Tangent bounds for a 2D quantum dot with 15 electrons (9 up, 6 down) at coupling 1/4

In the 2D continuum and in oscillator units, 15 electrons (9 up, 6 down) have H = Σ (pᵢ² + rᵢ²)/2 + Σ 1/(4rᵢⱼ), with 105 pairs. Bound the lowest energy E.

Final and intermediate bounds are rounded outwards (lower ones down, upper ones up), with their coefficients rounded in the safe direction. Gaps come from the printed bounds.

1. No repulsion. The shells hold 1, 2, 3, 3 up and 1, 2, 3 down, with 25 quanta in all, so E ≥ 25 + 15 = 40.

2. One tangent. 1/r is convex in r², so 1/r ≥ 3/(2d) − r²/(2d³) for any d > 0, which leaves a solvable oscillator. The sum of rᵢⱼ² is the particle number times the sum of squared distances from the centre of mass, so only the relative modes soften, to a frequency Ω. Here Ω² = 1 − 3.75/d³ and the constant is 39.375/d. Filling shells, the relative modes give at least 39Ω. At and near the optimized d:
d = 2.3: Ω = √(1 − 3.75/2.3³) ≥ 0.8317 and E ≥ 1 + 39·0.8317 + 39.375/2.3 ≥ 50.555
d = 2.5: Ω = √(1 − 3.75/2.5³) ≥ 0.8717 and E ≥ 1 + 39·0.8717 + 39.375/2.5 ≥ 50.746
d = 3.2: Ω = √(1 − 3.75/3.2³) ≥ 0.9410 and E ≥ 1 + 39·0.9410 + 39.375/3.2 ≥ 50.003

3. A determinant. Fill the unit oscillator's orbitals, labelled by right and left circular quanta: (0,0) (1,0) (0,1) (2,0) (1,1) (0,2) (3,0) (2,1) (0,3) for spin up; (0,0) (1,0) (0,1) (2,0) (1,1) (0,2) for spin down. The pair distribution follows from the form factors ⟨a|e^(ik·r)|b⟩, quoted without e^(−x/2), where x = k²/2. Each mode contributes the Laguerre polynomial Lₙ(y) on the diagonal, and the squared modulus (m!/n!)y^(n−m)[Lₘ^(n−m)(y)]² between m < n quanta, with y = x/2.
The diagonal form factors sum to 15 − 25x/2 + 19x²/8 − 5x³/48, whose square is 225 − 375x + 455x²/2 − 125x³/2 + 1583x⁴/192 − 95x⁵/192 + 25x⁶/2304.
Exchange removes the sum of all squared moduli, 9 + 27x²/4 − 2x³ + 151x⁴/192 − 19x⁵/192 + 25x⁶/2304 (spin up) and 6 + 4x² − x³ + x⁴/4 (spin down).
Halving the rest, Σ⟨e^(ik·rᵢⱼ)⟩ = (105 − 375x/2 + 867x²/8 − 119x³/4 + 173x⁴/48 − 19x⁵/96)e^(−x). By Fourier transformation, xʲe^(−x) adds to ⟨rˢ⟩ the Gaussian's value times (−s/2)(1 − s/2)…(j − 1 − s/2).
In Σ⟨1/rᵢⱼ⟩ the powers of x count as 1, 1/2, 3/4, 15/8, … times √(π/2), which gives (105 − 375/4 + 2601/32 − 1785/32 + 6055/256 − 5985/1024)·√(π/2) ≤ 68.378.
No particle can lose a quantum, so the centre of mass is in its ground state, and the relative motion has the oscillator energy 25 + 14 = 39, half of it kinetic.

4. The upper bound. Stretching only the relative coordinates by t gives ⟨H⟩ ≤ 1 + 39/(2t²) + 39t²/2 + 17.095/t. At t = 1.1, E ≤ 56.252.

Result: 50.746 ≤ E ≤ 56.252. The gap is 33.9% of the trial energy's rise above step 1, 16.252. The trial state's pairs have an rms distance of 1.1·√(15·39/105) ≈ 2.60 and a mean 1/r of 0.592, where step 2's tangent at d = 2.5 credits them with 0.384.

The single tangent and the same determinant at other couplings, with gaps relative to the upper bound's rise above 40:
Coupling 0.05: 42.2085 ≤ 1 + 39·√(1 − 0.75/2.4³) + 7.875/2.4 ≤ E ≤ 1 + (39/2)(1.02² + 1/1.02²) + 3.4189/1.02 ≤ 43.3825, a gap of 34.7%
Coupling 0.15: 46.535 ≤ 1 + 39·√(1 − 2.25/2.46³) + 23.625/2.46 ≤ E ≤ 1 + (39/2)(1.06² + 1/1.06²) + 10.2567/1.06 ≤ 49.942, a gap of 34.3%
Coupling 0.375: 55.875 ≤ 1 + 39·√(1 − 5.625/2.6³) + 59.0625/2.6 ≤ E ≤ 1 + (39/2)(1.15² + 1/1.15²) + 25.64175/1.15 ≤ 63.831, a gap of 33.4%
Coupling 0.625: 65.697 ≤ 1 + 39·√(1 − 9.375/2.74³) + 98.4375/2.74 ≤ E ≤ 1 + (39/2)(1.24² + 1/1.24²) + 42.73625/1.24 ≤ 78.131, a gap of 32.6%
Coupling 1.25: 88.25 ≤ 1 + 39·√(1 − 18.75/3.1³) + 196.875/3.1 ≤ E ≤ 1 + (39/2)(1.42² + 1/1.42²) + 85.4725/1.42 ≤ 110.19, a gap of 31.3%